A Landau-level droplet of ten bosons at L = 34 with Gaussian repulsion: bounds from smaller clusters

Ten bosons in the plane are restricted to one Landau level, with orbitals of angular momentum 0, 1, 2, … and total angular momentum L = 34, which leaves 6,912 states. A pair of relative angular momentum m (even) has the energy V_m = (9/10)^m, as for a Gaussian potential in the lowest level. Bound the least interaction energy E.

Bounds are rounded outwards (lower ones down, upper ones up), the certificate's constant down, and the first term of each S(x) up. Gaps come from the printed numbers.

The energy is Σ V_m n_m, where n_m ≥ 0 is the mean number of pairs with that m, so conditions on the n_m bound it from below. The m of the 45 pairs sum to 10/2 times the part of L that isn't in the centre of mass, so Σ m n_m ≤ 10·34/2 = 170, a mean m ≤ 34/9. The optimum, on the convex hull of V_m, is n₂ = 5 and n₄ = 40, with V₂ = 0.81 and V₄ = 0.6561, so E ≥ 5·0.81 + 40·0.6561 → 30.29.

The guiding-centre structure factor at wave number √x is a mean square. Averaged over directions, that says S(x) = 5 exp(x/2) + Σ n_m L_m(x) ≥ 0, with Laguerre's L_m. With the first term rounded up, that optimum has S(0.8) ≈ 7.46 + 5·(−0.280) + 40·(−0.604) ≈ −18.1. Imposing it at 19 points up to x = 5 gives 31.19, at n₀ ≈ 11.11, n₄ ≈ 16.66 and n₆ ≈ 17.22 (rounded afterwards). The rounded certificate is V_m ≥ 0.9404 − 0.063 m + 0.059 L_m(0.7) for m = 0, 2, …, 34, so E ≥ 45·0.9404 − 0.063·170 − 0.059·7.1 ≥ 31.18. The unrounded certificate, which isn't printed, proves the stronger 31.19.

Clusters give another bound. Let e_k(M) be the least energy of k particles with angular momentum M. Any k of the ten have the same energy per pair as the whole, and a mean internal M ≤ 34(k − 1)/9, so the lower convex hull of e_k over all M ≤ 34 bounds that energy. Only M near the mean are listed, but the hull also takes in the others, bounded by diagonalization or by the hull for k − 1.
k = 3, mean M ≤ 68/9: for M = 3 to 12, e₃ ≥ 2.5725, 2.4706, 2.3484, 2.2052, 2.1562, 2.0283, 1.8906, 1.8745, 1.7533, 1.6209. The hull rests on M = 6 and 9, so E ≥ (45/3)·[(13/27)·2.2052 + (14/27)·1.8906] ≥ 30.63.
k = 4, mean M ≤ 34/3: for M = 7 to 16, e₄ ≥ 4.7583, 4.5919, 4.4695, 4.3241, 4.1853, 4.032, 3.9438, 3.8177, 3.6907, 3.5473. The hull rests on M = 8 and 12, so E ≥ (45/6)·[(1/6)·4.5919 + (5/6)·4.032] ≥ 30.93.
k = 5, mean M ≤ 136/9: for M = 11 to 20, e₅ ≥ 7.645, 7.4591, 7.2719, 7.1158, 6.927, 6.7989, 6.6396, 6.4777, 6.3434, 6.1737. The hull rests on M = 15 and 20, so E ≥ (45/10)·[(44/45)·6.927 + (1/45)·6.1737] ≥ 31.09.
k = 6, mean M ≤ 170/9: for M = 14 to 23, e₆ ≥ 11.431, 11.1927, 10.991, 10.8037, 10.5702, 10.4379, 10.2332, 10.0217, 9.851, 9.6945. The hull rests on M = 18 and 21, so E ≥ (45/15)·[(19/27)·10.5702 + (8/27)·10.0217] ≥ 31.22.

From above, the best single configuration, in the orbitals 3⁹ 7¹ (exponents are occupations), has n₀, n₂, …, n₁₄ ≈ 13.36, 7.17, 8.72, 13.22, 0.42, 2.11, 0, 0 and, from all its unrounded n_m, E ≤ 32.84. Diagonalization gives 9.68, 7.92, 11.57, 10.98, 3.30, 1.43, 0.10, 0.003 and E ≤ 31.49.
bound | largest matrix | E ≥ | gap/31.49 | time
pairs | 1 | 30.29 | 3.8% | –
pairs and S(x) | 1 | 31.19 | 0.95% | 10 ms
k = 3 | 19 | 30.63 | 2.7% | 20 ms
k = 4 | 64 | 30.93 | 1.8% | 20 ms
k = 5 | 918 | 31.09 | 1.3% | 1 s
k = 6 | 1206 | 31.22 | 0.86% | 2 s

For L = 31 to 36, the best of these methods, rerun at each L (reaching k = 6, 6, 5, 6, 6 and 6, with clusters capped at 1,600 states), put E in [32.19, 32.46], [31.84, 32.15], [31.51, 31.79], [31.22, 31.49], [30.91, 31.20], [30.61, 30.89]. So it falls strictly on reaching L = 32, 33, 34, 35 and 36, where the lowest state can't be a centre-of-mass excitation.